The binding threshold of a Mie (6, 5) potential in four dimensions

(a) A particle in four dimensions has H = −∇² + V with V = gP and P = 1/r⁶ − 1/r⁵ (ħ²/2m = 1). Enclose the coupling g* > 0 above which it has a negative level.
(b) Enclose the coupling g* > 0 above which it has a negative level with angular momentum ℓ = 1. The rest is as in (a).
(c) Enclose the coupling g* > 0 above which it has a negative level with angular momentum ℓ = 3. The rest is as in (a).

Bounds are rounded outwards (lower ones down, upper ones up). Gaps and percentages come from the rounded numbers as printed.

(a) A lowest bound state would be nodeless, and so lie among radial states. Here ∇²ψ = ψ″ + 3ψ′/r, with weight r³. For real W(r), integrating ‖ψ′ + Wψ‖² by parts gives H = A†A + U, with A = d/dr + W and U = V + div W − W², where div W = W′ + 3W/r (it is enough to treat ψ that vanish near r = 0). As A†A ≥ 0, H ≥ inf U, and a number lies under U if the difference can be written with no negative term. If U ≥ 0 at some g, nothing binds there or at any smaller g.

At g = 46, W = 5/(3r) + 13/(6r²) − 37/(6r³) has
  div W = 10/(3r²) + 13/(6r³) and W² = 25/(9r²) + 65/(9r³) − 571/(36r⁴) − 481/(18r⁵) + 1369/(36r⁶)
  r⁶U = 5r⁴/9 − 91r³/18 + 571r²/36 − 347r/18 + 287/36 = (5/9)(r² − 91r/20 + 15/4)² + (23/144)(r − 1)² + r²/30 ≥ 0
so g* ≥ 46.

Take ψ = φ = r⁵ e^(−3r). Averaging over the normalized φ², ⟨rⁿ⁺¹⟩/⟨rⁿ⟩ = (n + 14)/6, so ⟨1/r⁶⟩ = 27/715, ⟨1/r⁵⟩ = 36/715, ⟨1/r²⟩ = 3/13 and ⟨1/r⟩ = 6/13. Then
  kinetic = ⟨9 − 30/r + 25/r²⟩ = 9 − 180/13 + 75/13 = 12/13
  potential/g = ⟨−1/r⁵ + 1/r⁶⟩ = −36/715 + 27/715 = −9/715
so it binds once g > (12/13)/(9/715) = 220/3, and g* ≤ 220/3 < 73.4.

So 46.0 ≤ g* ≤ 73.4, a gap of 58% of g* itself. Numerically (uncertified) g* ≈ 47.59. On the same scale the lower bound misses it by 3.3%, and the upper by 54%.

(b) Writing ψ = rYf(r), with Y a spherical harmonic, makes f a radial function in 6 dimensions, with ∇²f = f″ + 5f′/r and weight r⁵. For real W(r), integrating ‖f′ + Wf‖² by parts gives H = A†A + U, with A = d/dr + W and U = V + div W − W², where div W = W′ + 5W/r (it is enough to treat f that vanish near r = 0).

At g = 50, W = 4/r − 4/r² has
  div W = 16/r² − 12/r³ and W² = 16/r² − 32/r³ + 16/r⁴
  r⁶U = 20r³ − 16r² − 50r + 50 = (r − 5/4)²(20r + 127/4) + (9/4)(r − 5/12)² ≥ 0
so g* ≥ 50.

At g = 97, W = 10/(3r) + 11/(3r²) − 28/(3r³) has
  div W = 40/(3r²) + 11/r³ − 56/(3r⁴) and W² = 100/(9r²) + 220/(9r³) − 439/(9r⁴) − 616/(9r⁵) + 784/(9r⁶)
  r⁶U = 20r⁴/9 − 121r³/9 + 271r²/9 − 257r/9 + 89/9 = (r − 1)²[(20/9)(r − 81/40)² + 559/720] + 2r/9 ≥ 0
so g* ≥ 97.

Take f = (1 − 2r)φ with φ = r⁶ e^(−6r). Averaging over the normalized φ², ⟨rⁿ⁺¹⟩/⟨rⁿ⟩ = (n + 18)/12, so ⟨1/r⁶⟩ = 2592/7735, ⟨1/r⁵⟩ = 2592/7735, ⟨1/r⁴⟩ = 216/595, ⟨1/r³⟩ = 36/85, ⟨1/r²⟩ = 9/17, ⟨1/r⟩ = 12/17, ⟨r⟩ = 3/2 and ⟨r²⟩ = 19/8. Then
  kinetic = ⟨144r² − 480r + 544 − 240/r + 36/r²⟩ = 342 − 720 + 544 − 2880/17 + 324/17 = 266/17
  potential/g = ⟨−4/r³ + 8/r⁴ − 5/r⁵ + 1/r⁶⟩ = −144/85 + 1728/595 − 2592/1547 + 2592/7735 = −144/1105
so it binds once g > (266/17)/(144/1105) = 8645/72, and g* ≤ 8645/72 < 120.1.

So 97.0 ≤ g* ≤ 120.1, a gap of 23% of g* itself. Numerically (uncertified) g* ≈ 99.26. On the same scale the lower bounds 50.0 and 97.0 miss it by 50% and 2.3%, and the upper by 21%.

(c) Writing ψ = r³Yf(r), with Y a spherical harmonic, makes f a radial function in 10 dimensions, with ∇²f = f″ + 9f′/r and weight r⁹. For real W(r), integrating ‖f′ + Wf‖² by parts gives H = A†A + U, with A = d/dr + W and U = V + div W − W², where div W = W′ + 9W/r (it is enough to treat f that vanish near r = 0).

At g = 130, W = 4/r has
  div W = 32/r² and W² = 16/r²
  r⁶U = 16r⁴ − 130r + 130 = r(r − 5/4)²(16r + 40) + 75(r − 77/60)² + 311/48 ≥ 0
so g* ≥ 130.

At g = 179, W = 7/r − 5/r² has
  div W = 56/r² − 35/r³ and W² = 49/r² − 70/r³ + 25/r⁴
  r⁶U = 7r⁴ + 35r³ − 25r² − 179r + 179 = 7(r² + 5r/2 − 5)² + (r − 2)² + r²/4 ≥ 0
so g* ≥ 179.

At g = 252, W = 7/r + 5/r² − 14/r³ has
  div W = 56/r² + 35/r³ − 84/r⁴ and W² = 49/r² + 70/r³ − 171/r⁴ − 140/r⁵ + 196/r⁶
  r⁶U = 7r⁴ − 35r³ + 87r² − 112r + 56 = (r − 3/2)²[7(r − 1)² + 168/17] + (841/68)(r − 35/29)² ≥ 0
so g* ≥ 252.

Take f = (1 + r/2)φ with φ = r^(19/2) e^(−9r). Averaging over the normalized φ², ⟨rⁿ⁺¹⟩/⟨rⁿ⟩ = (n + 29)/18, so ⟨1/r⁶⟩ = 6561/52325, ⟨1/r⁴⟩ = 486/2275, ⟨1/r³⟩ = 27/91, ⟨1/r²⟩ = 3/7, ⟨1/r⟩ = 9/14, ⟨r⟩ = 29/18 and ⟨r²⟩ = 145/54. Then
  kinetic = ⟨81r²/4 + 135r/4 − 1143/16 − 285/(4r) + 361/(4r²)⟩ = 435/8 + 435/8 − 1143/16 − 2565/56 + 1083/28 = 483/16
  potential/g = ⟨−1/(4r³) − 3/(4r⁴) + 1/r⁶⟩ = −27/364 − 729/4550 + 6561/52325 = −351/3220
so it binds once g > (483/16)/(351/3220) = 129605/468, and g* ≤ 129605/468 < 277.0.

So 252.0 ≤ g* ≤ 277.0, a gap of 9.6% of g* itself. Numerically (uncertified) g* ≈ 259.49. On the same scale the lower bounds 130.0, 179.0 and 252.0 miss it by 50%, 31% and 2.9%, and the upper by 6.7%.